Certified bond orders and spin densities of an acyclic C₁₀H₁₂ non-Kekulé diradical in the Hubbard model

The molecule is C₁₀H₁₂, with the SMILES [CH2]C(=C)C=CC(=C)C([CH2])=C. Its 10 carbons, numbered in that order, have one π orbital each, and the nine bonds are 1–2–3, 4–5–6–7, 8–9, 2–4, 6–8 and 8–10. The Hamiltonian is H = −t Σ hᵢⱼ + U Σ nᵢ↑nᵢ↓, where hᵢⱼ = Σσ (c†ᵢσ cⱼσ + h.c.) hops along a bond. Here t = 1 and U = 2, so energies are in units of t.

Consider the lowest state of this finite lattice model with 10 π electrons and total spin S = Sᶻ = 1, or the equal mixture if there are several. We bound its expectation values of 12 local operators X, such as h₄₅, Sᶻ₁, n₁↑n₁↓ and S₆·S₇. A bond's order is ⟨hᵢⱼ⟩/2.

Bounds are rounded outwards (lower ones down, upper ones up). Ratios and percentages come from the printed numbers.

The Hückel levels are ±2.107, ±1.772, ±1.086, ±0.493 and 0 (twice), so 10 free electrons leave an open shell, with two in the two orbitals at 0. A Lanczos vector of spin 1 over 44,100 determinants shows that the lowest triplet has ⟨H⟩ ≤ −7.2423, against −6.7108 for the best determinant found, a correlation energy of 0.5315. So that triplet's ⟨X⟩ lies between the least and greatest values over all moments that obey its ceiling on ⟨H⟩, make ⟨A†B⟩ a positive semidefinite matrix, and have ⟨A†Z⟩ = 0 for Z = Σnᵢ − 10 and the total Sᶻ − 1 and S⁺. They are also invariant under particle–hole conjugation and the four permutations of the atoms that preserve H. A and B run over 1, cᵢσ, nᵢ, nᵢ↑nᵢ↓, cᵢ↑cᵢ↓ and the spins Sᵢ and the families below, together with adjoints, spin-rotated images and i ↔ j.

level | added | moments | ⟨H⟩ ≥ | room under the ceiling | room/correlation energy | seconds for all X
1 | nᵢ↓cᵢ↑ on the 10 atoms | 342 | −7.6203 | 0.3780 | 71% | 3.7
2 | Sᶻᵢcⱼ↑ + S⁻ᵢcⱼ↓ on the 9 bonds | 617 | −7.3668 | 0.1245 | 23% | 15
3 | Sᶻᵢcₖ↑ + S⁻ᵢcₖ↓ on the 11 pairs i, k two bonds apart; c†ⱼ↓cᵢ↑cᵢ↓ on the 9 bonds; c†ᵢσ cⱼσ′ and cᵢσ cⱼσ′ on the 9 bonds | 1937 | −7.2861 | 0.0438 | 8.2% | 170
4 | stationarity conditions, ⟨[H, A†B]⟩ = 0, true of any eigenstate, for A and B of the form cᵢ↑ or nᵢ↓cᵢ↑ | 2003 | −7.2844 | 0.0421 | 7.9% | 230

Each end of each interval on ⟨X⟩ has its own verified certificate.

X | free electrons | level 1 | level 2 | level 3 | level 4 | symmetry-averaged trial state
h₁₂ | 1.289 | [0.65, 1.41] | [0.90, 1.34] | [1.035, 1.284] | [1.109, 1.228] | 1.190
h₂₄ | 0.812 | [0.10, 1.56] | [0.41, 1.28] | [0.553, 1.073] | [0.676, 0.935] | 0.783
h₄₅ | 1.652 | [0.42, 1.87] | [0.97, 1.76] | [1.248, 1.682] | [1.336, 1.598] | 1.516
h₅₆ | 0.878 | [0.15, 1.63] | [0.44, 1.33] | [0.596, 1.127] | [0.711, 1.006] | 0.831
h₆₈ | 0.697 | [0.01, 1.40] | [0.31, 1.14] | [0.465, 0.959] | [0.591, 0.822] | 0.687
h₄₅ − h₆₈ | 0.955 | [−0.49, 1.51] | [0.11, 1.24] | [0.440, 1.091] | [0.604, 0.940] | 0.829
Sᶻ₁ | 0.250 | [−0.13, 0.45] | [0.07, 0.40] | [0.190, 0.353] | [0.206, 0.324] | 0.292
Sᶻ₈ | 0.000 | [−0.27, 0.28] | [−0.24, 0.14] | [−0.152, 0.049] | [−0.104, −0.019] | −0.069
n₁↑n₁↓ | 0.187 | [0.017, 0.207] | [0.051, 0.158] | [0.0729, 0.1366] | [0.0915, 0.1167] | 0.1049
n₂↑n₂↓ | 0.250 | [0.07, 0.34] | [0.119, 0.255] | [0.1453, 0.2246] | [0.1768, 0.1989] | 0.1859
S₆·S₇ | −0.256 | [−0.69, 0.69] | [−0.52, −0.16] | [−0.457, −0.261] | [−0.408, −0.305] | −0.376
S₆·S₈ | −0.046 | [−0.62, 0.62] | [−0.28, 0.07] | [−0.167, 0.002] | [−0.150, −0.007] | −0.070

Level 2 proves that bond 4–5 has a higher order than 6–8 and that the interaction lowers ⟨n₁↑n₁↓⟩. Level 3 proves that the interaction lowers ⟨S₆·S₇⟩. Level 4 proves that the spin density on atom 8 is negative. Subtracting level 4's intervals of h₄₅ and h₆₈ would give [0.514, 1.007], 1.47 times as wide as bounding the difference itself. Stationarity narrows the intervals by 15% for S₆·S₈ up to 72% for n₂↑n₂↓.

A worse trial state raises the ceiling. At level 3 the interval for h₆₈ then grows like this:

ceiling raised by | room | interval | width/√room
0 | 0.0438 | [0.465, 0.959] | 2.4
0.04 | 0.0838 | [0.369, 1.050] | 2.4
0.1 | 0.1438 | [0.262, 1.148] | 2.3
0.7 | 0.7438 | [−0.317, 1.618] | 2.2

From the first row to the third, the width goes as the room to the power 0.49, near the ½ expected if the least energy at fixed ⟨X⟩ is quadratic in ⟨X⟩.